The mixture A₅B₄C₂ in a one-dimensional trap, with contact forces

Five bosons A of mass 6, four bosons B of mass 4 and two bosons C of mass 1 move in ℝ, each with p²/2m + ½mx² (ħ = ω = 1). A pair at distance r has V = 0.1δ(r) for AA, V = −0.1δ(r) for AB, V = 0.1δ(r) for AC, V = 0.1δ(r) for BB, V = −0.2δ(r) for BC and V = 0.2δ(r) for CC. E is the ground-state energy.

Bounds, including those on the pairs' levels, are rounded outwards (lower ones down, upper ones up). The gap and percentages come from the printed numbers.

The total mass is 30 + 16 + 2 = 48. Post's identity makes H − 1/2 a sum of pair terms ½wp² + ½kr² + V, with k = mm′/48 and w = (m + m′)²/(48mm′). For gδ(r) the lowest level is η√(wk), where 2Γ(¾ − η/2)/Γ(¼ − η/2) = −γ and γ = g/(w³k)^¼.
pair | number | k | w | √(wk) | γ | η | level ≥
AA | 10 | 3/4 | 1/12 | 0.2500 | 0.69282 | 0.8021 | 0.2005
AB | 20 | 1/2 | 25/288 | 0.20833 | −0.74361 | −0.06526 | −0.0136
AC | 10 | 1/8 | 49/288 | 0.14583 | 0.63485 | 0.78249 | 0.1141
BB | 6 | 1/3 | 1/12 | 0.1667 | 0.8485 | 0.8506 | 0.1417
BC | 8 | 1/12 | 25/192 | 0.1042 | −1.7173 | −1.4000 | −0.1459
CC | 1 | 1/48 | 1/12 | 0.04167 | 3.394 | 1.2176 | 0.0507
So E ≥ 0.5 + 10 × 0.2005 − 20 × 0.0136 + 10 × 0.1141 + 6 × 0.1417 − 8 × 0.1459 + 0.0507 = 3.1077.

The internal kinetic energy of A₅, B₄ and C₂ can be reshared, since any normalized mix of pᵢ − P/N, pⱼ − P′/N′ and two species' relative momentum is conjugate to r, with P and P′ their total momenta. A share s from N bosons of total mass M gives like pairs w = 4s/M, and n unlike pairs √w = Σ√(s(N − 1)²/Mn) + √((M + M′)²/48MM′n). A gives 0.367 (was 5/8) to AA, 0.609 (was 1/3) to AB and 0.024 (was 1/24) to AC; B gives 0.694 (was 5/8) to AB, 0.159 (was 1/3) to BB and 0.147 (was 1/24) to BC; C gives 0.149 (was 5/8) to AC, 0.816 (was 1/3) to BC and 0.035 (was 1/24) to CC (0.12 s to optimize).
pair | w, rounded down | √(wk) | γ | η | level ≥
AA | 0.367 × 2/15 ≥ 0.048933 | 0.1916 | 1.033 | 0.9013 | 0.1726
AB | [√(0.609 × 2/75) + √(0.694 × 9/320) + √(529/115200)]² ≥ 0.11216 | 0.2368 | −0.61359 | 0.0575 | 0.0136
AC | [√(0.024 × 4/75) + √(0.149 × 1/20) + √(8/225)]² ≥ 0.096504 | 0.10983 | 0.9713 | 0.88511 | 0.0972
BB | 0.159 × 1/4 ≥ 0.039750 | 0.1151 | 1.4784 | 0.9998 | 0.1150
BC | [√(0.147 × 9/128) + √(0.816 × 1/16) + √(27/1024)]² ≥ 0.23997 | 0.1414 | −1.0857 | −0.4462 | −0.0631
CC | 0.035 × 2 ≥ 0.070000 | 0.03819 | 3.868 | 1.2462 | 0.0475
Now E ≥ 0.5 + 10 × 0.1726 + 20 × 0.0136 + 10 × 0.0972 + 6 × 0.1150 − 8 × 0.0631 + 0.0475 = 3.7027.

From above take exp(−½Σar²), with a = 0.52 for AA, 0.7 for AB, 0.089 for AC, 0.19 for BB, 0.16 for BC and −0.016 for CC. A pair has ⟨r²⟩ = (1/2)R and ⟨δ⟩ = 1/√(πR), where R is its resistance in a network of conductances a. Modes within A have stiffness 5 × 0.52 + 4 × 0.7 + 2 × 0.089 = 5.578, within B have stiffness 5 × 0.7 + 4 × 0.19 + 2 × 0.16 = 4.58 and within C have stiffness 5 × 0.089 + 4 × 0.16 − 2 × 0.016 = 1.053. Energies are rounded up.
pair | R | (1/4)a(1/m + 1/m′) | (1/4)kR | ⟨V⟩ | all such pairs
AA | 2/5.578 ≈ 0.3586 | 0.0434 | 0.0673 | 0.0943 | 2.0500
AB | (4/5)/5.578 + (3/4)/4.58 + 1/14.525 ≈ 0.37602 | 0.0730 | 0.0471 | −0.0920 | 0.5620
AC | (4/5)/5.578 + (1/2)/1.053 + 1/2.063 ≈ 1.103 | 0.0260 | 0.0345 | 0.0538 | 1.1430
BB | 2/4.58 ≈ 0.4367 | 0.0238 | 0.0364 | 0.0854 | 0.8736
BC | (3/4)/4.58 + (1/2)/1.053 + 1/2.117 ≈ 1.111 | 0.0500 | 0.0232 | −0.1070 | −0.2704
CC | 2/1.053 ≈ 1.899 | −0.0080 | 0.0099 | 0.0819 | 0.0838
With the centre of mass, E ≤ 4.9420.

So 3.7027 ≤ E ≤ 4.9420. The gap 1.2393 is 26% of the trial state's Σ|⟨V⟩| = 4.77, and resharing closed 32% of Post's. Gaussians of the unrounded widths overshoot the reshared levels by totals of 0.2312 for AA, 0.3214 for AB, 0.1297 for AC, 0.1773 for BB, 0.2664 for BC and 0.0535 for CC, leaving 0.0598 for the trial state's extra kinetic energy and rounding. Attraction wins, as E is below the free 5.5.

Changing only AB gives:
V for AB | A's share to AB | Post | reshared | upper
0.1δ(r) | 0.344 | 6.789 | 7.249 | 8.233
−0.05δ(r) | 0.488 | 4.447 | 4.911 | 5.827
−0.2δ(r) | 0.779 | −0.841 | 0.679 | 2.968